Raising a lower bound a few operators at a time: one C–F σ bond and one lone pair of difluorocarbene

Difluorocarbene (CF₂, SMILES F[C]F, with its heavy atoms numbered from the left). Bond lengths in Å: C–F3 1.30. We keep 4 electrons in 3 atom-centred combinations of RHF/6-31G* orbitals, and freeze the other 20. They are 1 = sp(C→F3), 2 = sp(F3→C), 3 = p(F3).

Let a_p and b_p remove an up and a down electron from orbital p, and E_pq = a_p†a_q + b_p†b_q. Then H = Σ h_pq E_pq + ½ Σ (pq|rs) (E_pq E_rs − δ_qr E_ps) is defined by these rounded integrals, with h_pq = h_qp and (pq|rs) = (qp|rs) = (rs|pq). Any others are set to zero. That can drop small repulsion integrals, apart from their mean field, which we add to h. With that and the rounding, this H is only a model of the active space. Energies are in millihartree.
h11 = −1966, h22 = −3678, h33 = −3095, h12 = −636, h13 = 16, h23 = −8
(11|11) = 746, (11|22) = 574, (11|33) = 458, (22|22) = 1199, (22|33) = 894, (33|33) = 901
(12|12) = 21, (13|13) = 10, (23|23) = 94
(11|12) = 46, (11|13) = −2, (22|12) = 27, (22|13) = −6, (22|23) = 7, (33|12) = 7, (33|13) = −5, (33|23) = 7
(13|23) = 10

E₀ is the lowest energy of this finite-basis H for 4 electrons with total spin 0. ⟨H⟩ is linear in the moments γ_pq = ⟨E_pq⟩ and Γ(pq|rs) = ⟨E_pq E_rs⟩ − δ_qr γ_ps, the spin-free one- and two-electron reduced density matrices (RDMs). As H is real, we can take the state to be real, with γ_pq = γ_qp and Γ(pq|rs) = Γ(rs|pq) = Γ(qp|sr). Minimizing ⟨H⟩ over all values of the moments that meet a chosen set of necessary conditions is a semidefinite program, and gives a lower bound (the variational 2-RDM method, or bootstrap).

Our operators are the excitations E_pq, the triplet excitations M_pq = √6 b_p†a_q, the singlet pairs S_pq = b_q a_p + b_p a_q, the triplet pairs T_pq = √6 a_q a_p, the hole pairs S† and T†, and c_p = √2 a_p and c†. The square roots only clear fractions. Averaging a state over all directions of its spin leaves γ and Γ unchanged, so we always do so, for trial states too. Then γ and Γ determine the averages of our operators' products. Normal ordering gives
⟨E_pq†E_rs⟩ = δ_pr γ_qs + Γ(qp|rs)
⟨M_pq†M_rs⟩ = 3δ_pr γ_qs − Γ(qp|rs) − 2Γ(qs|rp)
⟨S_pq†S_rs⟩ = Γ(pr|qs) + Γ(ps|qr)
For holes, add 2δ_pq w_rs + 2δ_rs w_pq − δ_ps w_rq − δ_rq w_ps to each Γ(pq|rs), where w = δ − γ.

The N-representability conditions that we impose are:
- Sum rules, two for the number of electrons and one for the total spin: R = Σ γ_pp − 4, R_pq = Σ_r Γ(pq|rr) − 3γ_pq and V_pq = Σ_r Γ(pr|rq) are zero.
- Box bounds: 0 ≤ γ_pp ≤ 2, 0 ≤ Γ(pp|qq) ≤ 4, and any other γ is within ±1 and Γ within ±2.
- ⟨A†A⟩ ≥ 0 for each single operator A above.
- The square O†O has ⟨O†O⟩ ≥ 0 for every real combination O of the operators in a chosen basis, so that their moment matrix ⟨A†B⟩ is positive semidefinite. It has a block for each type of operator, and the constant 1 counts as type E. Complete blocks give the P (S, T), Q (S†, T†) and G (E, M) conditions. With only two holes, Q alone would already be exact.

This H is small enough to diagonalize, so we do that first. To make a trial state, we take the main kets of the exact lowest state, and optimize and round their amplitudes. This trial state, which we don't normalize, gives an upper bound. In its kets, pq creates the singlet pair a_p†b_q† + a_q†b_p†, and pp creates a_p†b_p†.
ψ = 500|22 33⟩ + 351|12 33⟩ + 179|11 33⟩ − 8|11 22⟩ + 3|13 22⟩
Its energy is U ≈ −8899.739, and its correlation energy, counted from the determinant of its most occupied natural orbitals, is 11.4. The orbitals hold 0.59, 1.41 and 2.00 electrons. By the gap we mean U minus the lower bound, and by a gain or loss a rise or fall of the lower bound. We also solve with complete blocks beforehand, and use that bound and E₀ to judge our progress and decide when to stop.

We start with an empty basis. The bound is then −9640.

At each step we look for single operators or small groups that would rule out the current minimizer, and shortlist them, mainly by cheap estimates that use ψ. We try each candidate by solving again, and keep the one that raises the bound most per operator. Those that we show or work through are picked afterwards: the winner, and a sample that favours large gains and violations. Choices are made before rounding, and ties or very near ties are broken arbitrarily. Gains, losses and computed bounds follow from the rounded gaps, so a very small gain or loss shows as zero. Moments, matrix entries, weights and other diagnostics are each rounded from unrounded values, so they can disagree in the last digits, or show as zero when small. Numbers are computed in floating point unless they are called proved. Proved bounds are rounded outwards, and the windows between them come from the printed numbers, as do percentages. By the minimizer we mean the optimal moments, taken near their analytic centre if they aren't unique.

The dual solution is a certificate: it writes ⟨H⟩ as the bound plus nonnegative terms, such as weighted squares. A term's slack is its value in ψ, so the slacks add up to the gap and show where the bound, or ψ, falls short. In a tight certificate, an operator's square can therefore have a large weight only if the operator nearly annihilates ψ. A certificate's split into squares isn't unique, so squares that we quote in different places can come from different splits.

Step 1. The gap is 740. We try 22 candidates, and show 9.
(a) The minimizer has Γ(23|23) = −2 (−0.01 in ψ; coefficient 94 in ⟨H⟩, counting every term with this moment), Γ(22|33) = 4 (2.82 in ψ), γ22 = 2, γ33 = 2 and Γ(23|32) = −2. For O = M23 − M32,
⟨O†O⟩ = [3γ33 − 2Γ(22|33) − Γ(23|32)] + [3γ22 − 2Γ(22|33) − Γ(23|32)] + 6Γ(23|23) = 0.00 + 0.00 − 12.00 = −12.00, against 1.7 in ψ.
Adding M23 and M32 would constrain Γ(23|23), whose box-bound term has slack 187. They gain 188.
(b) The minimizer has Γ(13|23) = −2 (0.01 in ψ; coefficient 20 in ⟨H⟩), Γ(13|31) = 0 and Γ(13|32) = −1. For O = E32 + 0.9 E23 + 0.6 E13,
⟨O†O⟩ = [γ22 + Γ(23|32)] + 0.81[γ33 + Γ(23|32)] + 0.36[γ33 + Γ(13|31)] + 1.8Γ(23|23) + 1.2Γ(13|23) + 1.08Γ(13|32) = 0.00 + 0.00 + 0.72 − 3.60 − 2.40 − 1.08 = −6.36, against 0.01 in ψ.
Adding E13, E23 and E32 would constrain Γ(23|23) and Γ(13|23), whose box-bound terms have slack 187 + 40 = 227. They gain 422.
Gains from other candidates: E21 and E22 → 105; E23 and E32 → 188; M11, M23 and M31 → 78; M22, M23 and M31 → 44; S11†, S12† and S33† → 133; S22† and S33† → 188; c1† and c2† → 272.
We keep E13, E23 and E32. The operator E13 + 1.6 E23 puts an electron into the bonding combination of sp(C→F3) and sp(F3→C), φ1 + 1.6φ2 (where φ_p is orbital p), which already holds 1.99 electrons. So its square averages to only 0.030 in ψ, against 1.4 for E13 alone. The new certificate has E13 in the square of E23 + 0.45 E13 + 0.06 E32, with weight 394, and its cross terms with E13 supply all of the coefficient 20 of Γ(13|23) in ⟨H⟩.

In tables, O combines the new operators, and perhaps some already in the basis, so that its square has a negative average at the minimizer.

Step 2. The gap is 318. We try 22 candidates, and show 8.
Terms with most slack, taking at most one from each block: 410(2 − Γ(12|33)) has 80; 38(2 − Γ(12|22)) has 51; 21(2 + Γ(12|12)) has 49.
The off-diagonal moments that lower the minimizer's energy most, relative to ψ, are Γ(11|12) = −1.25 (0.24 in ψ; coefficient 92 in ⟨H⟩), Γ(12|12) = −2 (0.34 in ψ; coefficient 21 in ⟨H⟩) and Γ(13|22) = 2 (0.01 in ψ; coefficient −12 in ⟨H⟩).
The minimizer has Γ(12|12) = −2 (0.34 in ψ; coefficient 21 in ⟨H⟩), Γ(11|11) = 0 and Γ(22|22) = 1.32. For O = S11 + 0.7 S22,
⟨O†O⟩ = 2Γ(11|11) + 0.98Γ(22|22) + 2.8Γ(12|12) = 0.00 + 1.29 − 5.60 = −4.31, against 2.1 in ψ.
Adding S11 and S22 would constrain Γ(12|12), whose box-bound term has slack 49. They gain 41.
Other candidates:
add | O | ⟨O†O⟩ | in ψ | gain
E22 | E32 − 0.6 E13 + 0.6 E22 | −1.1 | 1.3 | 3
E31 | E31 + 0.7 E13 | −2.0 | 0.67 | 33
M11, M21, M31 | M31 + 0.9 M21 − 0.8 M11 | −25 | 2.2 | 74
M11, M32 | M32 + 0.9 M11 | −10 | 1.1 | 25
M21, M22, M31 | M31 + 0.9 M21 + 0.8 M22 | −24 | 2.2 | 61
S12, S22 | S12 − 0.8 S22 | −4.0 | 0.02 | 50
S12†, S13† | S13† − 0.9 S12† | −6.6 | 0.74 | 25
We keep E31, which moves an electron from sp(C→F3) to p(F3). Since E31 puts an electron into the nearly full p(F3), it nearly annihilates ψ, and its square averages to only 0.0003 there. The new certificate has E31 in the square of E32 − 0.73 E31 − 0.11 E13 + 0.08 E23, with weight 60, and its cross terms with E31 supply all of the coefficient 10 of Γ(13|13) in ⟨H⟩.

Step 3. The gap is 284.5. We try 22 candidates, and show 12.
(a) The minimizer has Γ(12|12) = −2 (0.34 in ψ; coefficient 21 in ⟨H⟩), γ11 = 0.51, γ22 = 1.61, Γ(11|22) = 0.62 and Γ(12|21) = 0.28. For O = M21 − 0.8 M12,
⟨O†O⟩ = [3γ11 − 2Γ(11|22) − Γ(12|21)] + 0.64[3γ22 − 2Γ(11|22) − Γ(12|21)] + 4.8Γ(12|12) = 0.01 + 2.12 − 9.60 = −7.47, against 3.8 in ψ.
Adding M12 and M21 would constrain Γ(12|12), whose box-bound term has slack 49. They gain 41.6.
(b) The minimizer has Γ(11|13) = −2 (0.00 in ψ; coefficient −4 in ⟨H⟩) and Γ(11|23) = 2 (0.00 in ψ; coefficient 0 in ⟨H⟩). For A = M31, B = M21 and C = M11,
⟨A†A⟩ = 3γ11 − 2Γ(11|33) − Γ(13|31) = 0
⟨A†B⟩ = −2Γ(11|23) − Γ(12|31) = −6, ⟨B†B⟩ = 3γ11 − 2Γ(11|22) − Γ(12|21) = 0
⟨A†C⟩ = −3Γ(11|13) = 6, ⟨B†C⟩ = −3Γ(11|12) = 3.62, ⟨C†C⟩ = 3γ11 − 3Γ(11|11) = 1.53
So O = A + 0.9B − 0.8C has ⟨O†O⟩ = −25, against 2.2 in ψ.
Adding M11, M21 and M31 would constrain Γ(12|31), Γ(11|13) and Γ(11|23), whose box-bound terms have slack 17 + 12 + 11 = 40. They gain 72.5.
(c) The minimizer has Γ(12|22) = 2 (0.66 in ψ; coefficient 54 in ⟨H⟩) and Γ(22|22) = 1.21. For O = M22 + 0.8 M12,
⟨O†O⟩ = [3γ22 − 3Γ(22|22)] + 0.64[3γ22 − 2Γ(11|22) − Γ(12|21)] − 4.8Γ(12|22) = 1.20 + 2.12 − 9.60 = −6.28, against 0.03 in ψ.
Adding M12 and M22 would constrain Γ(12|22), whose box-bound term has slack 51. They gain 50.9.
Gains from other candidates: E11 → 22.6; E12 → 4.6; M21 and M22 → 40.1; M21 and M31 → 16.0; S11 and S22 → 41.2; S12 and S22 → 47.8; S11† and S22† → 41.7; S12† and S13† → 23.2; S12† and S22† → 40.2.
We keep M12 and M22. The operator M12 + 1.6 M22 puts an electron into the bonding combination of sp(C→F3) and sp(F3→C), φ1 + 1.6φ2, which already holds 1.99 electrons. So its square averages to only 0.043 in ψ, against 2.8 for M12 alone. The new certificate has M12 in the square of M22 + 0.62 M12, with weight 10.

Step 4. The gap is 233.6. We try 22 candidates, and show 8.
(a) The minimizer has Γ(11|23) = 2 (0.00 in ψ; coefficient 0 in ⟨H⟩), Γ(12|31) = 2 (0.01 in ψ; coefficient 0 in ⟨H⟩), Γ(11|22) = 0.62, Γ(11|33) = 0.92, Γ(12|21) = 0.30 and Γ(13|31) = −0.30. For O = S12 − S13,
⟨O†O⟩ = [Γ(11|22) + Γ(12|21)] + [Γ(11|33) + Γ(13|31)] − 2[Γ(11|23) + Γ(12|31)] = 0.92 + 0.62 − 8.00 = −6.46, against 1.5 in ψ.
Adding S12 and S13 would constrain Γ(12|31) and Γ(11|23), whose box-bound terms have slack 17 + 11 = 28. They gain 17.7.
(b) The minimizer has Γ(12|12) = −2 (0.34 in ψ; coefficient 21 in ⟨H⟩), γ11 = 0.52 and γ22 = 1.59. For O = M21 − 0.8 M12,
⟨O†O⟩ = [3γ11 − 2Γ(11|22) − Γ(12|21)] + 0.64[3γ22 − 2Γ(11|22) − Γ(12|21)] + 4.8Γ(12|12) = 0.02 + 2.07 − 9.60 = −7.51, against 3.8 in ψ.
Adding M21 would constrain Γ(12|12), whose box-bound term has slack 49. It gains 122.1.
(c) The minimizer has Γ(11|11) = 0 and Γ(22|22) = 1.18. For O = S11 + 0.7 S22,
⟨O†O⟩ = 2Γ(11|11) + 0.98Γ(22|22) + 2.8Γ(12|12) = 0.00 + 1.16 − 5.60 = −4.44, against 2.1 in ψ.
Adding S11 and S22 would constrain Γ(12|12), whose box-bound term has slack 49. They gain 41.2.
Gains from other candidates: E33 → 0.0; M13 → 17.4; M23 → 0.0; M31 → 4.0; S12† and S13† → 23.3.
We keep M21, which moves an electron from sp(C→F3) to sp(F3→C) and flips its spin. The operator M21 − 0.6 M22 takes an electron from the antibonding combination of sp(C→F3) and sp(F3→C), φ1 − 0.6φ2, which holds only 0.010 electrons. So its square averages to only 0.011 in ψ, against 0.36 for M21 alone. The new certificate has M21 in the square of M21 − 0.57 M22 + …, with weight 211, and its cross terms with M21 supply −718 of the coefficient −1272 of γ12 in ⟨H⟩.

Step 5. The gap is 111.5. We try 22 candidates, and show 10.
Terms with most slack: 157(2 − Γ(12|33)) has 31; the square of S22† with weight 120 has 29.
(a) The minimizer has Γ(11|11) = 0.28 (0.12 in ψ), γ12 = 0.97 (0.90 in ψ; coefficient −1272 in ⟨H⟩), Γ(11|12) = 0.20 (0.24 in ψ; coefficient 92 in ⟨H⟩), γ11 = 0.62, γ22 = 1.52, Γ(11|22) = 0.62 and Γ(12|21) = 0.20. For O = M11 − 0.6 M12,
⟨O†O⟩ = [3γ11 − 3Γ(11|11)] + 0.36[3γ22 − 2Γ(11|22) − Γ(12|21)] − 1.2[3γ12 − 3Γ(11|12)] = 1.02 + 1.12 − 2.77 = −0.63, against 0.030 in ψ.
Adding M11 gains 65.9.
(b) The minimizer has Γ(11|23) = 2 (0.00 in ψ; coefficient 0 in ⟨H⟩) and Γ(12|31) = 2 (0.01 in ψ; coefficient 0 in ⟨H⟩). For A = S13† and B = S12†,
⟨A†A⟩ = 2 − γ11 − γ33 + Γ(11|33) + Γ(13|31) = 0
⟨A†B⟩ = −γ23 + Γ(11|23) + Γ(12|31) = 4, ⟨B†B⟩ = 2 − γ11 − γ22 + Γ(11|22) + Γ(12|21) = 0.68
So O = A − 0.9B has ⟨O†O⟩ = −6.6, against 0.74 in ψ.
Adding S12† and S13† would constrain Γ(12|31) and Γ(11|23), whose box-bound terms have slack 17 + 11 = 28. They gain 25.9.
(c) The minimizer has Γ(11|13) = −2 (0.00 in ψ; coefficient −4 in ⟨H⟩), Γ(11|33) = 0.96 and Γ(13|31) = −0.48. For O = S11 + S13,
⟨O†O⟩ = 2Γ(11|11) + [Γ(11|33) + Γ(13|31)] + 4Γ(11|13) = 0.56 + 0.48 − 8.00 = −6.96, against 0.83 in ψ.
Adding S11 and S13 would constrain Γ(11|13), whose box-bound term has slack 12. They gain 10.4.
Gains from other candidates: M11, M13 and M31 → 110.2; M13 → 18.5; M31 → 17.8; M33 → 65.9; S11, S12 and S13 → 31.3; S12 and S13 → 18.6; T13 and T23 → 56.8.
We keep M11, which flips the spin in sp(C→F3). The operator M11 − 0.6 M12 takes an electron from the antibonding combination of sp(C→F3) and sp(F3→C), φ1 − 0.6φ2, which holds only 0.010 electrons. So its square averages to only 0.030 in ψ, against 1.4 for M11 alone. The new certificate has M11 in the square of M22 − 0.99 M21 + 0.8 M12 − 0.65 M11, with weight 137, and its cross terms with M11 supply −428 of the coefficient −1272 of γ12 in ⟨H⟩.

Step 6. The gap is 45.6. We try 22 candidates, and show 10.
Slack in each block or other part of the certificate, leaving out any that rounds to zero: box bounds 43.9, single operators 0.2, E 1.5.
Terms with most slack: 8.7(2 − Γ(12|31)) has 17; 6.0(2 + Γ(11|13)) has 12; 5.3(2 − Γ(11|23)) has 11.
(a) The minimizer has Γ(12|31) = 2 (0.01 in ψ; coefficient 0 in ⟨H⟩), Γ(11|23) = 2 (0.00 in ψ; coefficient 0 in ⟨H⟩), γ11 = 0.59, γ22 = 1.41, Γ(11|11) = 0.12, Γ(22|33) = 2.82 and Γ(23|32) = −1.41. For O = M32 + 0.9 M11,
⟨O†O⟩ = [3γ22 − 2Γ(22|33) − Γ(23|32)] + 0.81[3γ11 − 3Γ(11|11)] − 1.8[Γ(11|23) + 2Γ(12|31)] = 0.00 + 1.14 − 10.80 = −9.66, against 1.1 in ψ.
Adding M32 would constrain Γ(12|31), Γ(11|23), Γ(13|22) and Γ(12|23), whose box-bound terms have slack 17.3 + 10.7 + 2.7 + 1.3 = 32.0. It gains 29.4.
(b) The minimizer has Γ(11|13) = −2 (0.00 in ψ; coefficient −4 in ⟨H⟩), Γ(11|33) = 1.18 and Γ(13|31) = −0.59. For O = S11 + S13,
⟨O†O⟩ = 2Γ(11|11) + [Γ(11|33) + Γ(13|31)] + 4Γ(11|13) = 0.24 + 0.59 − 8.00 = −7.17, against 0.83 in ψ.
Adding S11 and S13 would constrain Γ(11|13), whose box-bound term has slack 12.0. They gain 10.9.
(c) The minimizer has Γ(11|22) = 0.48 and Γ(12|21) = 0.46. For O = M21 + M31,
⟨O†O⟩ = [3γ11 − 2Γ(11|22) − Γ(12|21)] + [3γ11 − 2Γ(11|33) − Γ(13|31)] − 2[2Γ(11|23) + Γ(12|31)] = 0.35 + 0.00 − 12.00 = −11.65, against 0.4 in ψ.
Adding M31 would constrain Γ(12|31), Γ(11|13), Γ(11|23), Γ(13|22) and Γ(12|23), whose box-bound terms have slack 17.3 + 12.0 + 10.7 + 2.7 + 1.3 = 44.0. It gains 29.7.
Gains from other candidates: E11 → 22.6; M13 → 31.1; S11, S12 and S13 → 31.0; S11†, S12† and S13† → 36.1; S12† and S13† → 25.5; S12†, S13† and S23† → 29.5; S12† and S23† → 3.9.
We keep M13, which moves an electron from p(F3) to sp(C→F3) and flips its spin.

Step 7. The gap is 14.53. We try 22 candidates, and show 7.
Slack by part: box bounds 6.0, single operators 0.2, E 1.4, M 6.9.
add | O | ⟨O†O⟩ | in ψ | gain
E11 | E32 − 0.8 E11 | −2.7 | 0.46 | 6.15
M31 | M21 + M31 | −9.1 | 0.36 | 13.21
M32 | M32 + 0.7 M11 − 0.7 M12 | −11 | 0.1 | 10.74
S12†, S13†, S23† | S12† − S13† + 0.7 S23† | −6.0 | 0.92 | 6.64
S12†, S23† | S23† + 0.8 S12† | −2.0 | 0.60 | 6.45
S23†, S33† | S23† + S33† | −3.2 | <0.01 | 0.00
T12, T23 | T12 − 0.4 T23 | −0.74 | 0.69 | 2.05
We keep M31, which moves an electron from sp(C→F3) to p(F3) and flips its spin. Since M31 puts an electron into the nearly full p(F3), it nearly annihilates ψ, and its square averages to only 0.0007 there. The new certificate has M31 in the square of M31 − 0.04 M13 + …, with weight 125.

If a square averages to −v at the minimizer, forcing it up to zero should raise the bound by about kv²/2, where k is its stiffness. A new operator often gains more than that, since it allows other squares too. One extra solve gives the stiffness of every square: 1/k = gᵀ(∇²Φ)⁻¹g, where g is the gradient of that average with respect to the independent moments, and Φ = −μ Σ log det is the interior-point solver's barrier, summed over the blocks and scalar inequalities, at the central path's point with μ = gap/200. These estimates can be a poor guide, so we leave them out at steps where box bounds account for much of the gap, and out of a step's table, or its set of worked examples, if that has an estimate far above the gap.

Step 8. The gap is 1.318. We try 22 candidates, and show 8.
Slack by part: single operators 0.10, E 0.46, M 0.76.
Terms with most slack: the square of M31 − 0.54 M21 − 0.31 M12 − 0.27 M22 + … with weight 83 has 0.72; the square of E32 + 0.5 E23 − 0.35 E31 + 0.28 E13 with weight 94 has 0.46.
add | lowest eigenvector of the enlarged matrix | eigenvalue −v | eigenvector's square in ψ | k | kv²/2 | gain
1 | 0.6 E32 + 0.5 E23 + 0.5 E31 + 0.1 + … | −0.013 | 0.019 | 3000 | 0.25 | 0.321
E11 | 0.7 E32 + 0.6 E23 + 0.4 E13 + 0.1 E11 + … | −0.013 | 0.017 | 2700 | 0.23 | 0.385
E21 | E31 − 0.1 E21 − 0.08 E32 + 0.06 E13 + … | −0.012 | 0.013 | 10 | 0.001 | 0.219
M23 | 0.6 M11 + 0.6 M23 + 0.4 M13 + 0.3 M22 + … | −0.19 | 0.014 | 0.0041 | <0.001 | 0.435
M32 | 0.7 M32 − 0.5 M12 + 0.4 M11 − 0.4 M22 + … | −0.30 | <0.001 | 0.0029 | <0.001 | 0.623
S11†, S12†, S13† | 0.7 S13† − 0.6 S12† − 0.4 S11† | −0.17 | <0.001 | 82 | 1.2 | 0.681
S22†, S33† | S33† + 0.2 S22† | −0.013 | 0.0075 | 4500 | 0.38 | 1.151
c1†, c2†, c3† | 0.7 c3† − 0.6 c2† − 0.4 c1† | −0.079 | 0.0040 | 360 | 1.1 | 0.412
We keep M32, which moves an electron from sp(F3→C) to p(F3) and flips its spin. The new certificate has M32 in the square of M31 − 0.53 M32 − 0.04 M13 + …, with weight 109, and its cross terms with M32 supply −346 of the coefficient −1272 of γ12 in ⟨H⟩.

Step 9. The gap is 0.695. We try 22 candidates, and show 7.
Slack by part: single operators 0.09, E 0.40, M 0.21.
Terms with most slack: the square of E32 + 0.46 E23 + 0.27 E13 − 0.25 E31 with weight 102 has 0.40; the square of M31 − 0.52 M32 − 0.06 M21 − 0.05 M12 + … with weight 112 has 0.20.
(a) The minimizer has Γ(23|23) = −0.021 (−0.005 in ψ; coefficient 94 in ⟨H⟩). For A = S33† and B = S22†,
⟨A†A⟩ = 4 − 4γ33 + 2Γ(33|33) = 0
⟨A†B⟩ = 2Γ(23|23) = −0.042, ⟨B†B⟩ = 4 − 4γ22 + 2Γ(22|22) = 0.24
So O = A + 0.2B has ⟨O†O⟩ = −0.0072, against 0.0058 in ψ.
Adding S22† and S33† would give the enlarged matrix the lowest eigenvalue −0.0072, whose eigenvector's square has stiffness 8500, which suggests a gain of 0.22. They gain 0.634.
(b) The minimizer has Γ(23|23) = −0.021 (−0.005 in ψ; coefficient 94 in ⟨H⟩). For A = S33†, B = S22† and C = S12†,
⟨A†A⟩ = 4 − 4γ33 + 2Γ(33|33) = 0
⟨A†B⟩ = 2Γ(23|23) = −0.042, ⟨B†B⟩ = 4 − 4γ22 + 2Γ(22|22) = 0.240
⟨A†C⟩ = 2Γ(13|23) = 0.047, ⟨B†C⟩ = −2γ12 + 2Γ(12|22) = −0.476, ⟨C†C⟩ = 2 − γ11 − γ22 + Γ(11|22) + Γ(12|21) = 0.93
So O = A + 0.9B + 0.4C has ⟨O†O⟩ = −0.038, against 0.0012 in ψ.
Adding S12†, S22† and S33† would give eigenvalue −0.019 and stiffness 3200, so we expect 0.58. They gain 0.692.
(c) The minimizer has Γ(23|23) = −0.021 (−0.005 in ψ; coefficient 94 in ⟨H⟩). For A = M32, B = M23 and C = M13,
⟨A†A⟩ = 3γ22 − 2Γ(22|33) − Γ(23|32) = 0.003
⟨A†B⟩ = −3Γ(23|23) = 0.063, ⟨B†B⟩ = 3γ33 − 2Γ(22|33) − Γ(23|32) = 1.760
⟨A†C⟩ = −3Γ(13|23) = −0.070, ⟨B†C⟩ = −2Γ(12|33) − Γ(13|32) = −2.706, ⟨C†C⟩ = 3γ33 − 2Γ(11|33) − Γ(13|31) = 4.23
So O = A − 0.5B − 0.3C has ⟨O†O⟩ = −0.0091, against 0.014 in ψ.
Adding M23 would give eigenvalue −0.0073 and stiffness 6700, so we expect 0.18. It gains 0.297.
Gains from other candidates: E12, E22 and E33 → 0.008; S11† and S12† → 0.361; S12† and S33† → 0.326; S23† and S33† → 0.004.
We keep S22† and S33†. To see why S33† and S22† go together, note that S33†|11 22⟩ = S22†|11 33⟩. These kets have amplitudes −8 and 179 in ψ, so they cancel in S33† + 0.045 S22†. Its square averages to less than 0.0000001 in ψ, against 0.00048 for S33† alone. The new certificate has S22† in the square of S33† + 0.05 S22†, with weight 428, and its cross terms with S22† supply 86 of the coefficient 94 of Γ(23|23) in ⟨H⟩.

With 13 operators added, the bound is −8899.800 and the gap is 0.061. We stop here, because little is left to gain in this way.

To judge what completing one block would gain, we can add up kv²/2 over the negative eigenvectors that it would have at the last minimizer:
block | lowest eigenvalue | Σ kv²/2 | gain
E | −0.000092 | 0.003 | 0.005
M | −0.00032 | 0.003 | 0.009
S | 0.0002 | 0 | 0.000
S† | −0.0047 | 0.30 | 0.059
T | 0.0009 | 0 | 0.000
T† | 0 | 0 | 0.000
Completing every block, which gives all of P, Q and G, would leave a gap of 0.002. Adding the T1 and T2 conditions as well, ⟨O†O + OO†⟩ ≥ 0 for every cubic O, would leave 0.002.

To see which of the first 8 choices still matter, we take each out of the final basis in turn:
operators | gain when added | loss if removed now
E13, E23, E32 | 422 | 0.689
E31 | 33 | 0.080
M12, M22 | 50.9 | 171.3
M21 | 122.1 | 150.7
M11 | 65.9 | 55.6
M13 | 31.1 | 0.200
M31 | 13.21 | 2.028
M32 | 0.623 | 0.106

A cheaper search takes the candidate with the highest score per operator at each step, without trying the others. Let −v be the lowest eigenvalue that the candidate's block would have at the minimizer, and s the average in ψ of that eigenvector's square. To offset the factors √6, we divide the violations in blocks M, T and T† by 3 before comparing them. From the same start, each score picks up to 13 operators, and stops sooner if it finds no candidate that fits. These are its picks, and the gap after each:
By the violation v: S11†, S12† and S33† → 607; S22† → 360; S23† → 340; S13† → 0.002.
By the relative violation v/(v + s): S23† and S33† → 740; S22† → 536; S12† → 454; S13† → 432; S11† → 0.002.
By their product v²/(v + s): S11†, S12† and S33† → 607; S22† → 360; S23† → 340; S13† → 0.002.
The search above left 0.061 after 13 operators.

For a proof in whole numbers, we take the conditions that we chose, and leave out operators or split blocks wherever that loses little. We then search for whole numbers near their sum-of-squares certificate for 1000⟨H⟩, by lattice reduction and simulated annealing, having found nothing good enough for 40⟨H⟩, 100⟨H⟩ or 400⟨H⟩. Each Gram matrix Z below is given by its lower triangle. It is positive semidefinite, since in Gaussian elimination every pivot is positive, and so Σ Z_AB ⟨A†B⟩ ≥ 0.

E31: 39192
E32: 19869 13671
E23: 7256 4100 1457
E13: 4898 2762 985 666
Pivots: 39192, 3598, 64, 0.02

M21: 371587
M22: −135168 256967
M11: 59837 10649 150884
M12: −3500 124329 −77009 140070
M31: 334 596 79 476 1650
M32: 0 0 1073 −746 −554 937
M13: −476 483 −1079 926 −34 6 10
Pivots: 371587, 207798, 136192, 0.25, 1470, 616, 0.06

S33†: 421515
S22†: 21450 1094
Pivots: 421515, 2.5

Sum rules: −1801468 R + 592029 R11 + 11784 R12 − 12824 R13 + 1026583 R22 + 7186 R23 − 130709 R33 + 233623 V11 − 22816 V12 + 2824 V13 + 341630 V22 + 6814 V23 − 261821 V33
Subtract the averages of all these from 1000⟨H⟩. For example, these coefficients of 1000⟨H⟩ split as follows:
γ12: −1272000 = 39738 (E) − 1276386 (M) − 35352 (sum rules)
Γ(11|12): 92000 = 103032 (M) − 11032 (sum rules)
Γ(12|12): 21000 = 21000 (M)
Γ(12|21): 21000 = −554253 (M) + 575253 (sum rules)
Γ(12|22): 54000 = 65034 (M) − 11032 (sum rules) − 2 (remainder)
Γ(12|33): 14000 = 2216 (M) + 11784 (sum rules)
Γ(13|31): 10000 = 39858 (E) − 1660 (M) − 28198 (sum rules)
Γ(13|32): 20000 = 41708 (E) + 1108 (M) − 22816 (sum rules)
Γ(23|32): 94000 = 15128 (E) − 937 (M) + 79809 (sum rules)
The remainder is −8896308 + 2γ13 + 2γ23 − 1752γ33 − 2Γ(12|22) − 2Γ(12|31) − 2Γ(13|22), which by the box bounds is at least −8899828.
So E₀ ≥ −8899828/1000. The computed bound was −8899.800, so this shorter proof gives up 0.028.

With the trial state, we have proved −8899.828 ≤ E₀ ≤ −8899.739, a window of 0.089, or 0.78% of ψ's correlation energy. Our earlier diagonalization gave E₀ ≈ −8899.742, so the lower bound is off by 0.086 and the upper by 0.003.